Can H₈⁷⁺ as a 4-pointed star hold together at any size?

Nuclei 1–4 (charge 1) are at height z = 0, 0.7a from the z axis, at azimuths 0°, 90°, 180° and 270°; nuclei 5–8 (charge 1) are at height z = 0, 1.1a from the z axis, at azimuths 45°, 135°, 225° and 315°. They are held fixed. An electron in ℝ³, at distances r₁, …, r₈ from them, has H = −½Δ − 1/r₁ − … − 1/r₈ in atomic units. Does its ground energy E(a), plus the nuclear repulsion, ever fall below hydrogen's −0.5? If the charges are multiplied by t, below which t* does some size fall under the scaled atom's −0.5t²?

Bounds are rounded outwards (lower ones down, upper ones up), with coefficients of −1/a² rounded up and sizes after "up to" rounded down. The gap comes from the printed bounds.

The point group D₄h makes the sites within {1–4} and {5–8} equivalent. The repulsion is u/a with u = 8/0.782 + 4/0.990 + 2/1.4 + 4/1.56 + 8/1.67 + 2/2.2, which with exact distances is between 23.9 and 24.0. So H₈⁷⁺ can be bound only where B = a(−0.5 − E) exceeds u.

Large a. For any vector field F, ‖∇ψ + Fψ‖² ≥ 0 shows that E is above the least value of W = potential + ½div F − ½F². Take F radial, of size Z(1 − r²/(0.39a)²), within 0.39a of each nucleus Z, and zero elsewhere. There the other charges Z′, at distances xa, attract by at most Φ/a + Gr/a², with Φ = Σ Z′/x and G = Σ Z′/(x(x − 0.39)). So W ≥ −Z²/2 − Φ/a − Gr/a² + (Z²r²/2 − 2Zr)/(0.39a)². Minimizing over r leaves −Z²/2 − Φ/a − (2 + 0.1521G/Z)²/(0.3042a²). Outside, W is harmonic, and it jumps up on leaving a sphere, so it is no lower. With exact distances and Φ and G rounded up, E is above the least of these:
site 1: Φ = 2/0.782 + 2/0.990 + 1/1.4 + 2/1.67 ≈ 6.5 and G = 2/(0.782×0.392) + 2/(0.990×0.5999) + 1/(1.4×1.01) + 2/(1.67×1.28) ≈ 11.55, giving −0.5 − 6.5/a − 46.4/a²;
site 5: Φ = 2/0.782 + 2/1.56 + 2/1.67 + 1/2.2 ≈ 5.5 and G = 2/(0.782×0.392) + 2/(1.56×1.17) + 2/(1.67×1.28) + 1/(2.2×1.81) ≈ 8.83, giving −0.5 − 5.5/a − 36.8/a².

Small a. E rises with a (Lieb–Simon) from the united atom's −32, so B ≤ u up to a = 23.9/31.5 ≥ 0.75. Birman–Schwinger floors carry that on. They keep 2 shells of Sturmians a site, and overstate the attraction by giving all later shells the next one's strength, 1/3:
E(0.75) ≥ −9.15 covers a ≤ 23.9/8.65, so up to 2.7.
From 2.7 on, the large-a formula gives B ≤ 23.7 ≤ 23.9. So no size of this H₈⁷⁺ is bound. With 1 shell the steps only get to 2.4. It takes one step with 2 shells (10 ms) and one step with 3 shells (10 ms).

Charges times t, at size a/t, have t² times the energy and t³ times the repulsion, so t* = sup B/u. (Below it the cluster beats one atom and bare nuclei, though it may still break up in other ways.) The floors below use 17 shells, or where starred Neumann bracketing with a sphere around each nucleus. Between rows E rises, and a²E lies above its chord, being a minimum of functions linear in a. That gives a ceiling on B throughout the stretch from the row before. The last column, from Gaussians, is uncertified.
a | E ≥ | B ≤ | B ≤, throughout | B ≈
0.6 | −10.24 | 5.85 | 6.15 | 5.84
1.2 | −6.126 | 6.76 | 6.76 | 6.75
1.8 | −4.418 | 7.06 | 7.06 | 7.05
2.4 | −3.477 | 7.15 | 7.15 | 7.14
3 | −2.880 | 7.14 | 7.16 | 7.13
3.6 | −2.469 | 7.09 | 7.14 | 7.08
4.8 | −1.944 | 6.94 | 7.09 | 6.91
6 | −1.632 | 6.80 | 6.94 | 6.74
7.2 | −1.435 | 6.74 | 6.80 | 6.62
9.6 | −1.216 | 6.88 | 6.91 | 6.52
12 | −1.104 | 7.25 | 7.25 | 6.50
14.4 | −1.044 | 7.84 | 7.84 | 6.49
18 | −0.9973* | 8.96 | 8.96 | 6.49
24 | −0.8510* | 8.43 | 8.98 | 6.49
Beyond 24, the large-a formula gives B ≤ 8.44. At a = 2.4 a Sturmian trial function has E ≤ −3.473, so B reaches 7.13. The ceiling 8.98 comes from 18 ≤ a ≤ 24, where B is really about 6.49, so most of the slack there is in the floors. So 7.13/24 ≤ t* ≤ 8.98/23.9, or t* is in [0.297, 0.376], a gap of 27% of the lower end.